Bosons with attraction between neighbours on the simple orthorhombic lattice at filling 1/2

Each site of the infinite simple orthorhombic lattice holds any number of bosons, n = b†b. A site has 2 a-axis bonds, 2 b-axis bonds and 2 c-axis bonds.
H = −Σ_a-axis K_ij − 3 Σ_b-axis K_ij − ½ Σ_c-axis K_ij − 2 Σ_a-axis n_i n_j − 6 Σ_b-axis n_i n_j − Σ_c-axis n_i n_j + Σ u_i, with K_ij = b_i†b_j + h.c. and u = 50n(n − 1).
Bound e, the lowest energy per site at mean density ⟨n⟩ = 1/2.

Bounds and percentage ranges are rounded outwards (lower ends down, upper ends up), and the tail's coefficients down. Gaps and other percentages come from the printed numbers.

Anderson's bound writes H as a sum of overlapping cluster Hamiltonians h, each at least its lowest level. A chemical potential handles the density: replacing u by v = u + 10.34n shifts e by 5.17. Each h conserves N = Σ n, so small N can be diagonalized (levels at or near the minimum are rounded down, to certified floors). For the tail of large N, h is bounded by a sum of one-site floors, since ±K_ij ≤ n_i + n_j, and 2n_i n_j ≤ n_i² + n_j².
An a-axis bond has h = −K₁₂ − 2n₁n₂ + (1/9)(v₁ + v₂). On |1, 1⟩, |2, 0⟩ (symmetrized) it is [67/225, −2; −2, 3017/225]. For N = 0…2 the lowest levels are 0, 0.149, −0.0006. For whole n the floor is (41/9)n² − (811/150)n ≥ 8n − 8.8512 on each end, so h ≥ 8N − 17.7024, which is at least 6.2976 from N = 3 on.
A b-axis bond has 3 times the h of an a-axis bond.
A c-axis bond has 1/2 times the h of an a-axis bond.
So e ≥ −5.17 − 0.0006 − 0.0018 − 0.0003 ≥ −5.173.

For the star of bonds around a site, let h be 0.46u + 4.94n at the centre, plus the mean of 0.11u + 1.01n − K − 2n n_centre over its 2 a-axis neighbours, plus the mean of 0.38u + 3.3n − 3K − 6n n_centre over its 2 b-axis neighbours, plus the mean of 0.05u + 0.49n − 0.5K − n n_centre over its 2 c-axis neighbours. For N = 0…10 the lowest levels are 0, 0.086, 0.135, 0.132, 0.09, 0.036, −0.0025, 0.002, 2.227, 4.507, 9.194. For whole n the floor is 18.5n² − 22.56n ≥ 3n − 7.06 on the centre, 2.25n² − 2.745n ≥ 3n − 3.495 on each of 2 tips, 8n² − 9.35n ≥ 3n − 4.35 on each of 2 tips and n² − 1.255n ≥ 3n − 4.51 on each of 2 tips, so h ≥ 3N − 31.77, which is at least 1.23 from N = 11 on. The stars add up to H with u replaced by u + 9.74n, so e ≥ −4.87 − 0.0025 ≥ −4.873.

Trial states bound e from above. The best Gutzwiller product of one-site states that was found has probabilities P(0), P(1), … ≈ 0.502, 0.496, 0.002, <0.001, … with |⟨b⟩| = 0.55. From its unrounded amplitudes, on-site energy 0.2141, neighbours' interaction −2.25 and hopping −2.6737 give e ≤ −4.709. Products of clusters of 2 sites, holding 1/2 of the b-axis bonds, give −4.721. Those of 4 sites, holding 3/4 of the b-axis bonds, give −4.728.

In the table, a cluster's bonds first have equal weights within a class, each with its share of its ends. Then each u, n, K_ij and n_i n_j gets its own weight. The chemical potential is optimized for every entry. Sectors up to the listed N are certified one by one, on symmetric states, which hold the lowest level by Perron–Frobenius. Gaps from the reweighted bounds to −4.728 are relative to T = 2.69, the size of the hopping energy in the cluster product.
clusters | sites | N ≤ | states in the largest sector | e ≥ (equal) | e ≥ (reweighted) | gap | seconds
bonds | 2, 2, 2 | 24 | 13 | −5.172 | −5.172 | 17% | 0.2
4-rings | 4, 4, 4 | 6 | 24 | −5.009 | −4.911 | 6.8% | 0.2
stars | 7 | 10 | 1806 | −4.876 | −4.872 | 5.4% | 0.7

Once averaged over the lattice's symmetries, a state has the same ⟨n⟩, ⟨u⟩ and ⟨K⟩ throughout each class, and reweighting exploits that. The optimum of the equally weighted stars has these uncertified averages:
part | averages | its best share of the class's u or K
α: 1 site of degree 6 | ⟨n⟩ = 0.50, ⟨u⟩ = 0.27 | 0.46
β: 2 sites of degree 1 | ⟨n⟩ = 0.49, ⟨u⟩ = 0.31 | 0.11
γ: 2 sites of degree 1 | ⟨n⟩ = 0.51, ⟨u⟩ = 0.41 | 0.38
δ: 2 sites of degree 1 | ⟨n⟩ = 0.48, ⟨u⟩ = 0.26 | 0.05
2 a-axis bonds α–β | ⟨K⟩ = 0.29 | 1.00
2 b-axis bonds α–γ | ⟨K⟩ = 0.32 | 1.00
2 c-axis bonds α–δ | ⟨K⟩ = 0.28 | 1.00
After reweighting, ⟨u⟩ = 0.32 on sites, ⟨K⟩ = 0.30 on a-axis bonds, ⟨K⟩ = 0.34 on b-axis bonds and ⟨K⟩ = 0.29 on c-axis bonds. Leaving the weights of n or of u unoptimized gives −4.873 or −4.875. With all weights free, also making equivalent sites agree on every P(n) up to n = 4 adds nothing visible. At the reweighted optimum (−4.872) the 7-site cluster has N = 0 and 6 with weights 0.42 and 0.58, and P(n) ≈ 0.503, 0.494, 0.003, <0.001, … on a site of degree 6, against 0.502, 0.496, 0.002, <0.001, … in the cluster product. Thus −4.872 ≤ e ≤ −4.728, and the Gutzwiller bound is too high by 0.70% to 6.1% of T.

With the hopping scaled by s, using reweighted stars:
s | e ≥ | Gutzwiller e ≤ | its largest |⟨b⟩|
1/4 | −4.520 | −2.825 | 0.51
1/2 | −4.579 | −3.426 | 0.52
3/4 | −4.686 | −4.054 | 0.53
5/4 | −5.534 | −5.391 | 0.56
3/2 | −6.344 | −6.099 | 0.57
2 | −8.039 | −7.594 | 0.59
As e is concave in s, the true hopping energy at s = 1 is at least (−5.534 + 4.728)/0.25 = −3.224 and at most (−4.728 + 4.579)/0.5 = −0.298.